Certifying the spin gap of a seven-site cluster with 10 bonds in the Hubbard model

The seven sites have one orbital each, and the 10 bonds are 1–2–3–4–5–6, 1–7, 2–4, 3–6, 3–7 and 4–7. The Hamiltonian is H = −t Σ hᵢⱼ + Σ εᵢnᵢ + U Σ nᵢ↑nᵢ↓, where hᵢⱼ = Σσ (c†ᵢσ cⱼσ + h.c.) hops along a bond. Here t = 1 and U = 4, so energies are in units of t. The site energy εᵢ is 1 on site 1, and 0 elsewhere.

For nine electrons in this finite lattice model, E(S) is the lowest energy with total spin S. Which spin lies lowest, and by how much?

Bounds are rounded outwards (lower ones down, upper ones up). Gaps and percentages come from the rounded numbers.

The one-electron levels are −3.051, −1, 0 (twice), 0.517, 2 and 2.534, so nine free electrons leave an open shell, with one in the orbital at 0.517. Site by site, the frontier orbital is (0.70, 0.17, −0.40, −0.40, 0.26, 0.26, 0.17) at 0.517.

S | multiplets | free electrons | E(S) ≤ (numerical eigenvector)
1/2 | 490 | −7.59 | 2.779
3/2 | 224 | −5.59 | 3.864
5/2 | 21 | −3.05 | 4.949

The trial states suggest Δ = E(3/2) − E(1/2) ≈ 1.085, but a positive lower bound on Δ needs a lower bound on E(3/2) above 2.779. We minimize ⟨H⟩ over moments for which ⟨A†B⟩ is a positive semidefinite matrix, and verify the dual solution in interval arithmetic. The sector enters as ⟨A†Z⟩ = 0 for Z = Σnᵢ − 9 and the total Sᶻ − S and S⁺, which annihilate a multiplet's top state. Operators that lead to an impossible sector are set to annihilate the state. Moments are averaged over the four permutations of the sites that preserve H. Rung 0 draws A and B from 1, cᵢσ, nᵢ, nᵢ↑nᵢ↓, cᵢ↑cᵢ↓ and the spins Sᵢ, and each later rung adds a family, all together with adjoints, spin-rotated images and i ↔ j.

rung | added | moments | seconds | E(1/2) ≥ | E(3/2) ≥ | Δ ≥ | Δ ≤
0 | – | 133 and 133 | 0.1 | 0.511 | 2.511 | −0.268 | 3.353
1 | nᵢ↓cᵢ↑ on the 7 sites | 187 and 187 | 0.1 | 2.161 | 3.112 | 0.333 | 1.703
2 | Sᶻᵢcⱼ↑ + S⁻ᵢcⱼ↓ on the 10 bonds | 431 and 431 | 0.5 | 2.512 | 3.545 | 0.766 | 1.352
3 | Sᶻᵢcₖ↑ + S⁻ᵢcₖ↓ on the 9 pairs i, k two bonds apart | 789 and 789 | 2.0 | 2.656 | 3.623 | 0.844 | 1.208
4 | c†ⱼ↓cᵢ↑cᵢ↓ on the 10 bonds | 1211 and 1211 | 3.0 | 2.671 | 3.651 | 0.872 | 1.193
5 | nᵢcⱼ↑ on the 10 bonds | 1713 and 1713 | 8.6 | 2.713 | 3.725 | 0.946 | 1.151
6 | c†c and cc on all 21 pairs (the D, Q and G conditions) | 1992 and 1992 | 15 | 2.738 | 3.862 | 1.083 | 1.126

Rung 1 is the first to prove Δ > 0, and the last bracket is 4.0% as wide as the expected gap. For the other spins, a certified diagonalization gives E(5/2) ≥ 4.948. So the ground state is a doublet, and these bounds put every other spin at least 1.083 higher. Here the sectors are small enough for verified Cholesky factorizations of H − E. With the numerical eigenvectors they give 2.7780 ≤ E(1/2) ≤ 2.7781 and 3.8638 ≤ E(3/2) ≤ 3.8639, so 1.0857 ≤ Δ ≤ 1.0859. The differences of each rung's two lower bounds, 0.951, 1.033, 0.967, 0.980, 1.012 and 1.124 from rung 1 on, are only estimates. At rung 6, a rotation-invariant mixture with only ⟨S²⟩ ≥ 15/4 has 898 moments and gives E(3/2) ≥ 3.352, a loss of 0.510. Keeping Sᶻ = 3/2 but dropping the condition on S⁺ gives 3.862, with no loss at these digits.

Some uncertified moments at rung 6, beside the symmetry-averaged trial states', are:

moment | S = 1/2, optimum | S = 1/2, trial | S = 3/2, optimum | S = 3/2, trial
⟨Sᶻ₁⟩ | 0.346 | 0.379 | 0.284 | 0.280
⟨Sᶻ₂⟩ | −0.005 | −0.020 | −0.030 | −0.041
⟨Sᶻ₃⟩ | 0.056 | 0.058 | 0.322 | 0.328
⟨Sᶻ₅⟩ | 0.026 | 0.023 | 0.316 | 0.324
⟨h₁₂⟩ | 0.672 | 0.645 | 0.841 | 0.855
⟨h₂₃⟩ | 0.707 | 0.723 | 0.616 | 0.620
⟨h₃₄⟩ | 0.245 | 0.222 | 0.389 | 0.389
⟨h₃₆⟩ | 1.107 | 1.135 | 0.392 | 0.376
⟨h₅₆⟩ | 0.906 | 0.898 | 0.679 | 0.673
electrons per orbital at −1.000 | 1.940 | 1.942 | 1.909 | 1.910
electrons per orbital at 0.000 | 1.853 | 1.888 | 1.469 | 1.470
electrons per orbital at 0.517 | 1.010 | 0.964 | 1.027 | 1.024
electrons per orbital at 2.000 | 0.170 | 0.155 | 0.973 | 0.994
electrons per orbital at 2.534 | 0.215 | 0.210 | 0.191 | 0.171

For other values of U the first rungs give these lower bounds on Δ.

U | E(1/2) ≤ | E(3/2) ≤ | difference | rung 1 | rung 2 | rung 3 | rung 4 | rung 5 | rung 6
−8 | −35.835 | −28.845 | 6.990 | 6.641 | 6.801 | 6.879 | 6.919 | 6.974 | 6.989
−2 | −13.853 | −11.222 | 2.631 | 2.493 | 2.566 | 2.597 | 2.612 | 2.626 | 2.630
1 | −4.752 | −3.073 | 1.679 | 1.562 | 1.640 | 1.663 | 1.668 | 1.677 | 1.678
2 | −2.103 | −0.673 | 1.430 | 1.071 | 1.304 | 1.354 | 1.369 | 1.409 | 1.429
8 | 11.640 | 12.235 | 0.595 | −0.381 | 0.220 | 0.306 | 0.338 | 0.435 | 0.593
16 | 28.233 | 28.469 | 0.236 | −0.815 | −0.153 | −0.058 | −0.020 | 0.086 | 0.233